Building Bazley's bound for ¹A′, ³A′ and ³A″ in He₂H³⁺ (isosceles triangle with apex angle 120°, R = 0.8 bohr)

Two electrons move in the continuum around fixed nuclei: He(1) and H are each a distance R from He(2), at an angle of 120°, where R = 0.8. In atomic units Ĥ = h₁ + h₂ + 1/r₁₂, with h = −∇²/2 − 2/r_He(1) − 2/r_He(2) − 1/r_H. Energies omit the nuclear repulsion, 2/0.8 + 4/0.8 + 2/1.386 ≈ 8.943. The point group is Cs, with He(1) at (0.58, 0, 0), He(2) at (−0.20, −0.19, 0) and H at (−0.75, 0.38, 0). In each of the sectors ¹A′ (totally symmetric), ³A′ and ³A″ (transforming like z), the levels are E₀ ≤ E₁ ≤ …, with each multiplet counted once. Which configurations carry the lower bound on E₀?

Bounds are rounded outwards (lower ones down, upper ones up). Gaps and percentages come from the printed numbers.

The states of h below −0.99 are counted by the eigenvalues above 1 of its Birman–Schwinger kernel. Expanding that in 1518 Sturmians, with a bound on the rest, shows that eigenvalue number 15 is at most 0.931, so there are only 14: 10×a′ + 4×a″. Gaussian orbitals |i⟩ approximate those, and 5×a′ + 2×a″ more, marked °, allow for correlation. Bounds on their residuals prove h ≥ Σ eᵢ|i⟩⟨i| − 0.99(1 − P), where P projects on all 21. These are the main ones used below, with their radius about the centre of charge, their mean inverse distance from each kind of centre (which shows where they sit) and their e:

orbital | √⟨r²⟩ | ⟨1/r_He(1)⟩ | ⟨1/r_He(2)⟩ | ⟨1/r_H⟩ | e
1a′ | 0.698 | 1.74 | 2.08 | 1.09 | −5.876
2a′ | 1.05 | 1.59 | 1.30 | 1.18 | −3.572
3a′ | 1.31 | 0.87 | 1.06 | 1.00 | −2.677
1a″ | 1.39 | 0.86 | 0.92 | 0.75 | −2.488
4a′ | 1.9 | 0.70 | 0.83 | 0.62 | −2.114
5a′ | 2.1 | 0.70 | 0.63 | 0.69 | −1.556
7a′ | 2.4 | 0.58 | 0.55 | 0.52 | −1.418
2a″ | 2.2 | 0.56 | 0.55 | 0.56 | −1.398
4a″ | 3.1 | 0.43 | 0.46 | 0.40 | −1.197
10a′ | 3.7 | 0.37 | 0.42 | 0.35 | −1.064
5a″° | 1.8 | 1.04 | 0.94 | 0.82 | −0.453
13a′° | 1.9 | 1.29 | 1.13 | 0.94 | −0.342
6a″° | 2.1 | 0.95 | 1.15 | 0.74 | −0.279
15a′° | 2.1 | 0.94 | 2.00 | 0.86 | −0.035

Without repulsion a configuration has its bare energy, the sum of its e. A state with an electron outside P is only known to lie above −5.876 − 0.99 = −6.866, a ceiling on every bound from these orbitals. Bazley's projection restores part of the repulsion: by Cauchy–Schwarz, 1/r₁₂ is at least the operator that is (Q r₁₂ Q)⁻¹ on a set Q of configurations and 0 elsewhere, so that replacement lowers every level. A bound is set either by an eigenvalue of the matrix inside Q or by something left outside. Q starts from the lowest configuration. Each later step adds the lowest one outside if that holds the bound down, and otherwise the one that gains most at that step. The first few give a certificate: with their bare energies D on a diagonal and a rounded matrix M ≥ Q r₁₂ Q, completing squares in D + M⁻¹ − x leaves as many negative ones as there are eigenvalues below x. That is done with the exact M⁻¹ and shown rounded, without terms under 0.0005, and rounding M and x can leave it a little below the table's row for the same configurations. The conclusions use each table's last row, and not these short certificates.

¹A′ has 15·16/2 (a′⊗a′) + 6·7/2 (a″⊗a″) = 141 configurations. From above, 256 correlated Gaussians give −10.3695, which leaves 1.3825 to recover from bare (1a′)².

added to Q | its bare energy | bound set by | E₀ ≥ | recovered
(1a′)² | −5.876 − 5.876 = −11.752 | Q's matrix | −10.627 | 81.4%
1a′ 4a′ | −5.876 − 2.114 = −7.990 | Q's matrix | −10.594 | 83.8%
(2a′)² | −3.572 − 3.572 = −7.144 | Q's matrix | −10.572 | 85.4%
1a′ 15a′° | −5.876 − 0.035 = −5.911 | Q's matrix | −10.551 | 86.9%
1a′ 10a′ | −5.876 − 1.064 = −6.940 | Q's matrix | −10.531 | 88.3%
1a′ 3a′ | −5.876 − 2.677 = −8.553 | Q's matrix | −10.526 | 88.7%
(3a′)² | −2.677 − 2.677 = −5.354 | Q's matrix | −10.522 | 89.0%
all 141 |  | Q's matrix | −10.450 | 94.2%

For the first three, with x = −10.574:

rows of M | rows of M⁻¹, to four decimals | diagonal of D + M⁻¹ − x
0.890  −0.235  −0.180 | 1.1899  0.1410  0.1436 | 0.0119
−0.235  1.817  0.163 | 0.1410  0.5732  −0.0511 | 3.1572
−0.180  0.163  1.331 | 0.1436  −0.0511  0.7770 | 4.2070

The quadratic form is about 4.207(v₃ + 0.034v₁ − 0.012v₂)² + 3.157(v₂ + 0.045v₁)² + 0.0005v₁². Outside Q nothing is below 1a′ 2a′ at −9.448, so E₀ ≥ −10.574, against the table's −10.572.

³A′ has 15·14/2 (a′⊗a′) + 6·5/2 (a″⊗a″) = 120 configurations. From above, 256 correlated Gaussians give −8.6000, which leaves 0.8480 to recover from bare 1a′ 2a′.

added to Q | its bare energy | bound set by | E₀ ≥ | recovered
1a′ 2a′ | −5.876 − 3.572 = −9.448 | Q's matrix | −8.696 | 88.7%
2a′ 4a′ | −3.572 − 2.114 = −5.686 | Q's matrix | −8.680 | 90.6%
2a′ 15a′° | −3.572 − 0.035 = −3.607 | Q's matrix | −8.676 | 91.0%
2a′ 10a′ | −3.572 − 1.064 = −4.636 | Q's matrix | −8.671 | 91.6%
1a′ 7a′ | −5.876 − 1.418 = −7.294 | Q's matrix | −8.667 | 92.1%
1a′ 13a′° | −5.876 − 0.342 = −6.218 | Q's matrix | −8.662 | 92.7%
1a′ 5a′ | −5.876 − 1.556 = −7.432 | Q's matrix | −8.658 | 93.2%
all 120 |  | Q's matrix | −8.618 | 97.9%

For the first three, with x = −8.677:

rows of M | rows of M⁻¹, to four decimals | diagonal of D + M⁻¹ − x
1.329  −0.251  −0.097 | 0.7750  0.0992  0.0518 | 0.0040
−0.251  2.088  −0.245 | 0.0992  0.4989  0.0687 | 3.4899
−0.097  −0.245  1.920 | 0.0518  0.0687  0.5322 | 5.6022

The quadratic form is about 5.602(v₃ + 0.009v₁ + 0.012v₂)² + 3.489(v₂ + 0.028v₁)² + 0.0007v₁². Outside Q nothing is below 1a′ 3a′ at −8.553, so E₀ ≥ −8.677, against the table's −8.676.

³A″ has 15·6 (a′⊗a″) = 90 configurations. From above, 256 correlated Gaussians give −7.6246, which leaves 0.7394 to recover from bare 1a′ 1a″.

added to Q | its bare energy | bound set by | E₀ ≥ | recovered
1a′ 1a″ | −5.876 − 2.488 = −8.364 | Q's matrix | −7.704 | 89.3%
1a′ 4a″ | −5.876 − 1.197 = −7.073 | Q's matrix | −7.691 | 91.0%
1a′ 6a″° | −5.876 − 0.279 = −6.155 | Q's matrix | −7.677 | 92.9%
1a″ 4a′ | −2.488 − 2.114 = −4.602 | Q's matrix | −7.669 | 94.0%
2a′ 2a″ | −3.572 − 1.398 = −4.970 | Q's matrix | −7.667 | 94.3%
2a′ 5a″° | −3.572 − 0.453 = −4.025 | Q's matrix | −7.664 | 94.7%
1a″ 15a′° | −2.488 − 0.035 = −2.523 | Q's matrix | −7.662 | 94.9%
all 90 |  | Q's matrix | −7.643 | 97.5%

For the first three, with x = −7.678:

rows of M | rows of M⁻¹, to four decimals | diagonal of D + M⁻¹ − x
1.515  −0.364  −0.207 | 0.7069  0.1200  0.1319 | 0.0209
−0.364  2.994  −0.772 | 0.1200  0.3956  0.1824 | 1.0006
−0.207  −0.772  1.811 | 0.1319  0.1824  0.6450 | 2.1680

The quadratic form is about 2.168(v₃ + 0.061v₁ + 0.084v₂)² + 0.985(v₂ + 0.110v₁)² + 0.0009v₁². Outside Q nothing is below 1a′ 2a″ at −7.274, so E₀ ≥ −7.678, against the table's −7.677.

Taking out of the full Q every configuration with an orbital of one symmetry lowers the bounds by:

orbitals | ¹A′ | ³A′ | ³A″
a′ | 1.302 (to bare (1a′)²) | 0.830 (to bare 1a′ 2a′) | 0.721 (to bare 1a′ 1a″)
a″ | 0.017 | 0.003 | 0.721 (to bare 1a′ 1a″)

The full bounds took 14 s. In the vector that attains each (uncertified), the slack comes from the projected repulsion and from replacing h by e. Those two parts reach from the unrounded bound up to that vector's own true energy, and so need not add up to the gap to the Gaussians' upper bound. That gap is also given relative to the ionization energy (the ion's ground energy, from a separate trial function, less this level's upper bound: −5.874 + 10.369 = 4.495 for ¹A′, −5.874 + 8.600 = 2.726 for ³A′, −5.874 + 7.624 = 1.750 for ³A″).

sector | leading weights | true − projected repulsion | ⟨h₁ + h₂⟩ − bare | gap
¹A′ | (1a′)² 0.987, 1a′ 4a′ 0.0054, (2a′)² 0.0023 | 1.3291 − 1.2451 = 0.0840 | 0.0066 | 0.0805 (1.8%)
³A′ | 1a′ 2a′ 0.992, 1a′ 5a′ 0.0013, 2a′ 4a′ 0.0012 | 0.8200 − 0.8070 = 0.0130 | 0.0071 | 0.0180 (0.66%)
³A″ | 1a′ 1a″ 0.980, 1a′ 4a″ 0.014, 1a′ 6a″° 0.0031 | 0.7048 − 0.6887 = 0.0161 | 0.0065 | 0.0184 (1.1%)